Charge transfer with four strictly correlated electrons on 9 sites of a simple cubic lattice

A finite lattice model has four electrons, at most one per site. The sites are A (0,0,0), B (1,1,0), C (3,1,0), D (4,1,0), E (3,2,0), F (4,0,1), G (3,1,1), H (4,1,1), J (3,2,1). The screened pair energy 200 exp(−r/5)/r is rounded to w = 164, 107, 82, 67, 57, 50, 37, 34, 31, 27, 25, 21, 20 at squared distances r² = 1, 2, 3, 4, 5, 6, 9, 10, 11, 13, 14, 17, 18. For 0 ≤ x ≤ 0.9 the mean occupations are ρ = A x, B 0.2, C 0.8, D 0.4, E 0.5, F 0.3, G 0.9 − x, H 0.4, J 0.5. A plan is a mixture of configurations (lists of occupied sites) with these means, and V(x) is the least mean repulsion of any plan.

The pair energies are
    B  C   D   E   F   G   H   J
A 107 34  21  27  21  31  20  25
B     67  37  57  31  57  34  50
C        164 164  82 164 107 107
D            107 107 107 164  82
E                 50 107  82 164
F                    107 164  57
G                        164 164
H                            107

Lower bounds. For a potential u on the sites, let c be the least of repulsion minus summed u over the 126 configurations. Averaging over a plan gives V(x) ≥ c + Σ u_i ρ_i(x), a line of slope u_A − u_G. Each u below is optimal at the stated x, and a configuration that attains c is in brackets.
1. At x = 0, u = (0, 72, 381, 292, 268, 185, 395, 299, 275) has c = 520 − 1075 = −555 (ACGH) and Σuρ = 1238.1 − 395x, so V ≥ 683.1 − 395x.
2. At x = 0.9, u = (0, 68, 179, 140, 133, 33, 112, 107, 99) has c = 369 − 354 = 15 (ABCH) and Σuρ = 482.3 − 112x, so V ≥ 497.3 − 112x.
3. Lines 1 and 2 cross at x ≈ 0.66, where u = (0, 72, 385, 277, 264, 166, 318, 244, 230) has c = 521 − 980 = −459 (ACDG) and Σuρ = 1113.8 − 318x, so V ≥ 654.8 − 318x.
4. Lines 1 and 3 cross at x ≈ 0.37, where u = (0, 72, 413, 313, 292, 174, 363, 288, 267) has c = 521 − 1089 = −568 (ACDG) and Σuρ = 1243.6 − 363x, so V ≥ 675.6 − 363x.
5. Lines 2 and 3 cross at x ≈ 0.76, where u = (0, 68, 312, 273, 213, 166, 245, 240, 179) has c = 433 − 764 = −331 (ACDJ) and Σuρ = 934.7 − 245x, so V ≥ 603.7 − 245x.
6. Lines 1 and 4 cross at x ≈ 0.23, where u = (0, 72, 402, 313, 281, 185, 374, 299, 267) has c = 521 − 1089 = −568 (ACDG) and Σuρ = 1246.9 − 374x, so V ≥ 678.9 − 374x.
7. Lines 3 and 4 cross at x ≈ 0.46, where u = (0, 72, 413, 305, 292, 166, 346, 272, 258) has c = 521 − 1064 = −543 (ACDG) and Σuρ = 1211.8 − 346x, so V ≥ 668.8 − 346x.

Upper bounds. At both ends, and wherever the highest line changes, a plan attains it:
x = 0: 0.3 CEGH + 0.2 CDGJ + 0.2 CFGJ + 0.1 BCHJ + 0.1 BDEG + 0.1 DEFG costs 0.3·788 + 0.2·788 + 0.2·681 + 0.1·472 + 0.1·472 + 0.1·585 = 683.1.
Lines 1 and 6, x = 4.2/21 = 0.2: 0.2 BCHJ + 0.2 CDGJ + 0.2 CEFG + 0.1 ACHJ + 0.1 ADEG + 0.1 CEGH + 0.1 DEFG costs 0.2·472 + 0.2·788 + 0.2·674 + 0.1·400 + 0.1·400 + 0.1·788 + 0.1·585 = 604.1.
Lines 6 and 4, x = 3.3/11 = 0.3: 0.2 ADEG + 0.2 BCHJ + 0.2 CEFG + 0.1 ACHJ + 0.1 CDFJ + 0.1 CDGJ + 0.1 CEGH costs 0.2·400 + 0.2·472 + 0.2·674 + 0.1·400 + 0.1·599 + 0.1·788 + 0.1·788 = 566.7.
Lines 4 and 7, x = 6.8/17 = 0.4: 0.2 ACHJ + 0.2 ADEG + 0.2 BCHJ + 0.2 CEFG + 0.1 CDEG + 0.1 CDFJ costs 0.2·400 + 0.2·400 + 0.2·472 + 0.2·674 + 0.1·813 + 0.1·599 = 530.4.
Lines 7 and 3, x = 14/28 = 0.5: 0.2 ADEG + 0.2 BCHJ + 0.2 CEFG + 0.1 ACDJ + 0.1 ACEH + 0.1 ACHJ + 0.1 CDFJ costs 0.2·400 + 0.2·472 + 0.2·674 + 0.1·433 + 0.1·434 + 0.1·400 + 0.1·599 = 495.8.
Lines 3 and 5, x = 51.1/73 = 0.7: 0.3 ACEH + 0.2 ADEG + 0.2 BCFJ + 0.1 ACDJ + 0.1 ACHJ + 0.1 CDFJ costs 0.3·434 + 0.2·400 + 0.2·394 + 0.1·433 + 0.1·400 + 0.1·599 = 432.2.
Lines 5 and 2, x = 106.4/133 = 0.8: 0.3 ACEH + 0.2 ACDJ + 0.1 ACFJ + 0.1 ACHJ + 0.1 ADEG + 0.1 BCFJ + 0.1 BDEF costs 0.3·434 + 0.2·433 + 0.1·326 + 0.1·400 + 0.1·400 + 0.1·394 + 0.1·389 = 407.7.
x = 0.9: 0.3 ACEH + 0.2 ACDJ + 0.2 ACFJ + 0.1 ABDE + 0.1 ACHJ + 0.1 BDEF costs 0.3·434 + 0.2·433 + 0.2·326 + 0.1·356 + 0.1·400 + 0.1·389 = 396.5.
Mixing neighbouring plans attains it in between, so V is exact throughout. Its greatest sag below its end-to-end chord is 28.08, and relative to that the largest gap was 79% with 2 lines, 17% with 3 or 4 and 3.8% with 5 or 6.

At a kink two potentials are optimal, so their difference stops a combination of counts n from fluctuating:
x | slope | in every optimal plan
0.2 | −395 → −374 | 21n(CD) + 13n(E) − 8n(J) − 21n(G) = 13
0.3 | −374 → −363 | n(CE) − n(FGH) = 0
0.4 | −363 → −346 | 17n(G) + 16n(H) + 9n(J) + 8n(DF) = 25, and also n(GJ) = 1
0.5 | −346 → −318 | n(ABF) = 1
0.7 | −318 → −245 | 4n(AF) − 47n(EJ) − 69n(CG) = −112, and also n(AF) = 1
0.8 | −245 → −112 | 133n(AB) + 53n(EJ) = 186
For any bias b between −245 and −112, V(x) − bx is least at x = 0.8.